Ground-state conditions on ⟨X⟩ for the transverse-field Ising antiferromagnet on a 1/2-depleted face-centred cubic lattice, J = (0.2, 0.5, 0.8, 1), h = 2.5

Spins 1/2 with Pauli matrices X, Y, Z sit on an infinite face-centred cubic lattice with 1/2 of its sites removed. Its 3D cell has four sites (A1, A2, B, C), and B(0,1,0) is B shifted by (0,1,0) cells. Each cell's ten bonds form four symmetry classes:
class 1, J₁ = 0.2: A1–B(0,1,0), A2–B (making three-site paths)
class 2, J₂ = 0.5: A1–A2, A1–A2(−1,0,0) (making chains)
class 3, J₃ = 0.8: A1–B, A1–B(−1,0,0), A2–B(0,1,0), A2–B(1,1,0) (making one-dimensional strands)
class 4, J₄ = 1: A1–C(0,0,1), A2–C (making three-site paths)
H = Σ J ZᵢZⱼ − h Σ Xᵢ counts each bond once, with h = 2.5. Bound x(B), the mean of ⟨X⟩ over the B sites, from both sides, for every periodic state that has the least energy per site, e.

Bounds and ranges are rounded outwards (lower ends down, upper ends up). Widths and percentages come from the printed numbers.

Let z₁, z₂, z₃, z₄ be the means of ⟨ZZ⟩ over each class and x(A), x(B), x(C) those of ⟨X⟩ over each letter's sites. Then e = 0.1 z₁ + 0.25 z₂ + 0.8 z₃ + 0.5 z₄ − 1.25 x(A) − 0.625 x(B) − 0.625 x(C). A ground state is stationary, ⟨[H, O]⟩ = 0 for any local O. It is also stable, ⟨P†[H, P]⟩ ≥ 0, as no local operator P can lower its energy (Bratteli–Kishimoto–Robinson). Both conditions are linear in the state, so they survive averaging over symmetries.

Call B site 0 and its neighbours A2, A1(0,−1,0), A1, A1(1,0,0), A2(0,−1,0), A2(−1,−1,0) sites 1 to 6. Then
  [H, Z₀]/2i = 2.5 Y₀
  [H, Y₀]/2i = −2.5 Z₀ − 0.2 X₀Z₁ − 0.2 X₀Z₂ − 0.8 X₀Z₃ − 0.8 X₀Z₄ − 0.8 X₀Z₅ − 0.8 X₀Z₆
For P = aZ₀ + ibY₀, stability reads a²(2.5 x(B)) + 2ab(2.5) + b²(2.5 x(B) − 0.4 z₁ − 3.2 z₃) ≥ 0 for all real a and b. So x(B) > 0 and, since |⟨ZZ⟩| ≤ 1, the determinant gives 2.5 x(B)² + 3.6 x(B) ≥ 2.5. That alone proves x(B) ≥ 0.512.
Stationarity of Y₀Z₁, with equivalent strings merged, is
  −0.2 x(B) + 2.5 ⟨Y₀Y₁⟩ − 2.5 z₁ − 0.2 ⟨X₀Z₁Z₂⟩ − 1.6 ⟨X₀Z₁Z₃⟩ − 1.6 ⟨X₀Z₁Z₅⟩ = 0.

Any state bounds e from above. These repeat a unit along the given cell vectors, perhaps with commuting or disjoint gates on top, so that interval arithmetic can evaluate them on the infinite lattice.
optimized unit | repeated by | e ≤
eight unentangled spins | (1,1,1) (1,0,0) (0,1,−1) | −2.5366
eight spins with 20 commuting gates exp(−iθSᶻSᶻ), one a bond, in local axes | (1,1,1) (1,0,0) (0,1,−1) | −2.6185
one 16-site cluster | (2,0,0) (1,0,1) (0,2,0) | −2.5923
one 16-site cluster joined by three 4-site gates | (2,0,0) (1,2,0) (1,0,1) | −2.6192

The matrix ⟨P†Q⟩ over any list of operators is positive semidefinite in every state. A ground state averaged over symmetries keeps its energy, so entries can be equated under translations and 4 point operations, and many vanish or coincide by spin symmetries and time reversal. Optimizing over the remaining entries, or moments, is a semidefinite program, whose dual certificate is verified in interval arithmetic. Lists are centred on A1, B and C, with 1 included, and reach is the sum of an operator's sites' distances from the centre, in bonds. This positivity uses X, Y, Z to reach 2 (66+69+39); H's own bond strings to reach 2 (10+10+2); other Pauli strings on bonds to reach 2 (80+80+16). Stability uses X, Y, Z to reach 1 (21+21+9); bond strings to reach 1 (54+54+18). The equations come from those short products O of two listed operators whose commutator needs no new moment. Each row minimizes and maximizes x(B), and also e where no trial energy is assumed.
row | constraints | moments | equations | x(B) | width, of the possible 2 | e | seconds for x(B)
1 | positivity, and e at most the unentangled state's | 1043 | 0 | 0.545 to 1.000 | 23% | ≥ −2.6431 | 2
2 | positivity, and e at most the best trial state's | 1043 | 0 | 0.770 to 0.984 | 11% | ≥ −2.6431 | 2
3 | positivity and stationarity, with no trial state | 1043 | 30 | −1.000 to 1.000 | 100% | −2.6429 to 2.6858 | 2
4 | row 3, and stability for P on one site | 1043 | 30 | 0.785 to 0.964 | 9.0% | −2.6429 to −2.5062 | 3
5 | row 3, and stability for sums of one-site operators | 1043 | 30 | 0.826 to 0.956 | 6.5% | −2.6429 to −2.5917 | 3
6 | row 5, with bond strings in those sums | 1303 | 87 | 0.880 to 0.953 | 3.7% | −2.6427 to −2.6184 | 6
7 | row 6 without stationarity | 1303 | 0 | 0.863 to 0.958 | 4.8% | −2.6430 to −2.6168 | 5
8 | row 6, and e at most the best trial state's | 1303 | 87 | 0.880 to 0.953 | 3.7% | ≥ −2.6427 | 5
9 | row 8 with longer lists | 3145 | 126 | 0.888 to 0.949 | 3.1% | ≥ −2.6357 | 48

Row 9 takes X, Y, Z to reach 3 (162+153+123); H's own bond strings to reach 4 (38+40+20) for positivity. The trial energy alone (row 2) leaves a window of 0.214, stability and stationarity alone (row 6) leave 0.073, and together (row 8) they leave 0.073. With no wavefunction at all, the conditions prove e ≤ −2.6184, which beats the unentangled state but not the best one.

The rows' certificates aren't printed. Row 9 gives the best lower bound on e, and a trial state the best upper one. So −2.6357 ≤ e ≤ −2.6192, which is 0.0826 to 0.0991 below the unentangled state's −2.5366. Diagonalizing 16 sites with periods (2,0,0) (1,2,0) (0,1,−1) gives an uncertified −2.6472, which the lower bound rules out for the infinite lattice.
The result is 0.888 ≤ x(B) ≤ 0.949, from row 9. The unentangled state has 0.842, which is ruled out, and the best trial state has 0.947. Row 8 also bounds other symmetry-averaged means:
mean | proved range
z₁ | −0.054 to 0.176
z₂ | −0.246 to −0.049
z₃ | −0.288 to −0.151
ZZ on A1–A1(1,0,0) (2 steps apart) | −0.010 to 0.239
ZZ on A1–A2(−1,−1,0) (2 steps apart) | 0.021 to 0.243
ZZ on A1–C(1,0,1) (3 steps apart) | −0.193 to 0.062

At other fields, row 6 needs no trial state to give:
h | x(B) | e | width of e's range, relative to its lower end
1 | 0.330 to 0.933 | −1.6338 to −1.2019 | 26%
1.5 | 0.539 to 0.917 | −1.8711 to −1.6680 | 11%
2 | 0.726 to 0.934 | −2.2118 to −2.1397 | 3.3%
3 | 0.945 to 0.966 | −3.1125 to −3.1021 | 0.33%
3.5 | 0.966 to 0.975 | −3.5942 to −3.5889 | 0.15%
4.5 | 0.982 to 0.985 | −4.5720 to −4.5700 | 0.044%